Certifying the spin gap of a C₁₂H₁₂ non-Kekulé diradical with one hexagon in the Hubbard model

The molecule is C₁₂H₁₂, with the SMILES [CH2]C(=C)C=C1C=CC([CH2])=CC1=C. Its 12 carbons, numbered in that order, have one π orbital each, and the 12 bonds are 1–2–3, 4–5–6–7–8–9, 10–11–12, 2–4, 5–11 and 8–10. The Hamiltonian is H = −t Σ hᵢⱼ + U Σ nᵢ↑nᵢ↓, where hᵢⱼ = Σσ (c†ᵢσ cⱼσ + h.c.) hops along a bond. Here t = 1 and U = 2, so energies are in units of t.

For 12 π electrons in this finite lattice model, E(S) is the lowest energy with total spin S. Which spin lies lowest, and by how much?

Bounds are rounded outwards (lower ones down, upper ones up). Gaps and ratios come from the rounded numbers.

The Hückel levels are ±2.287, ±1.812, ±1.414, ±1.165, ±0.359 and 0 (twice), so 12 free electrons leave an open shell, with two in the two orbitals at 0. That level is spanned by |1⟩ − |3⟩ and |9⟩ − |10⟩ + |12⟩, which share no atom. Atoms 1, 3, 4, 6, 8 and 11 form one sublattice, against six in the other, so Lieb's theorem gives S = 0, but not the size of the gap. The table has the first four of the seven possible spins.

S | multiplets | free electrons | E(S) ≤ (Lanczos vector)
0 | 226,512 | −14.07 | −9.4778
1 | 382,239 | −14.07 | −9.4495
2 | 196,625 | −13.36 | −9.0970
3 | 44,044 | −11.03 | −7.5072

The trial states suggest Δ = E(1) − E(0) ≈ 0.0283, but a positive lower bound on Δ needs a lower bound on E(1) above −9.4778. We minimize ⟨H⟩ over moments for which ⟨A†B⟩ is a positive semidefinite matrix, and verify the dual solution in interval arithmetic. The sector enters as ⟨A†Z⟩ = 0 for Z = Σnᵢ − 12 and the total Sᶻ − S and S⁺, which annihilate a multiplet's top state. Moments are averaged over particle–hole conjugation and the symmetry (1↔3). Rung 0 draws A and B from 1, cᵢσ, nᵢ, nᵢ↑nᵢ↓, cᵢ↑cᵢ↓ and the spins Sᵢ, and each later rung adds a family, all together with adjoints, spin-rotated images and i ↔ j.

rung | added | moments | seconds | E(0) ≥ | E(1) ≥ | Δ ≥ | Δ ≤
0 | – | 265 and 469 | 0.3 | −14.0740 | −14.0740 | −4.5962 | 4.6245
1 | nᵢ↓cᵢ↑ on the 12 atoms | 346 and 636 | 0.5 | −10.2079 | −10.0416 | −0.5638 | 0.7584
2 | Sᶻᵢcⱼ↑ + S⁻ᵢcⱼ↓ on the 12 bonds | 643 and 1274 | 1.8 | −9.7861 | −9.7069 | −0.2291 | 0.3366
3 | Sᶻᵢcₖ↑ + S⁻ᵢcₖ↓ on the 16 pairs i, k two bonds apart | 1351 and 2760 | 12 | −9.6234 | −9.5908 | −0.1130 | 0.1739
4 | c†ⱼ↓cᵢ↑cᵢ↓ on the 12 bonds | 2027 and 4190 | 30 | −9.6186 | −9.5847 | −0.1069 | 0.1691

No rung proves Δ > 0: the last leaves 0.1352 between the bounds on E(1), which is 4.8 times the expected gap. The differences of each rung's two lower bounds, 0.1663, 0.0792, 0.0326 and 0.0339 from rung 1 on, are only estimates. At rung 2, a rotation-invariant mixture with only ⟨S²⟩ ≥ 2 has 643 moments and gives E(1) ≥ −9.7866, a loss of 0.0797. Keeping Sᶻ = 1 but dropping the condition on S⁺ gives −9.7082, a loss of 0.0013.

Some uncertified moments at rung 4, beside the symmetry-averaged trial states', are:

moment | S = 0, optimum | S = 0, trial | S = 1, optimum | S = 1, trial
⟨Sᶻ₁⟩ | 0.000 | 0.000 | 0.274 | 0.273
⟨Sᶻ₂⟩ | 0.000 | 0.000 | −0.052 | −0.053
⟨Sᶻ₄⟩ | 0.000 | 0.000 | 0.029 | −0.001
⟨Sᶻ₅⟩ | 0.000 | 0.000 | 0.002 | 0.003
⟨Sᶻ₆⟩ | 0.000 | 0.000 | −0.004 | −0.017
⟨Sᶻ₇⟩ | 0.000 | 0.000 | 0.022 | 0.018
⟨Sᶻ₈⟩ | 0.000 | 0.000 | −0.030 | −0.042
⟨Sᶻ₉⟩ | 0.000 | 0.000 | 0.193 | 0.210
⟨h₁₂⟩ | 1.143 | 1.161 | 1.144 | 1.170
⟨h₂₄⟩ | 0.903 | 0.870 | 0.896 | 0.837
⟨h₄₅⟩ | 1.273 | 1.289 | 1.259 | 1.307
⟨h₅₆⟩ | 0.953 | 0.932 | 0.961 | 0.923
⟨h₅,₁₁⟩ | 0.807 | 0.803 | 0.807 | 0.786
⟨h₆₇⟩ | 1.444 | 1.472 | 1.435 | 1.478
⟨h₇₈⟩ | 0.903 | 0.878 | 0.906 | 0.868
⟨h₈₉⟩ | 1.197 | 1.228 | 1.191 | 1.235
electrons per orbital at −1.165 | 1.924 | 1.922 | 1.924 | 1.923
electrons per orbital at −0.359 | 1.721 | 1.736 | 1.689 | 1.750
electrons per orbital at 0.000 | 1.000 | 1.000 | 1.000 | 1.000
electrons per orbital at 0.359 | 0.279 | 0.264 | 0.311 | 0.250

For other values of U the first rungs give these lower bounds on Δ.

U | E(0) ≤ | E(1) ≤ | difference | rung 1 | rung 2
1 | −11.539 | −11.525 | 0.014 | −0.220 | −0.095
4 | −6.558 | −6.526 | 0.032 | −1.021 | −0.428
8 | −3.762 | −3.739 | 0.023 | −1.080 | −0.440
16 | −1.960 | −1.948 | 0.012 | −0.726 | −0.274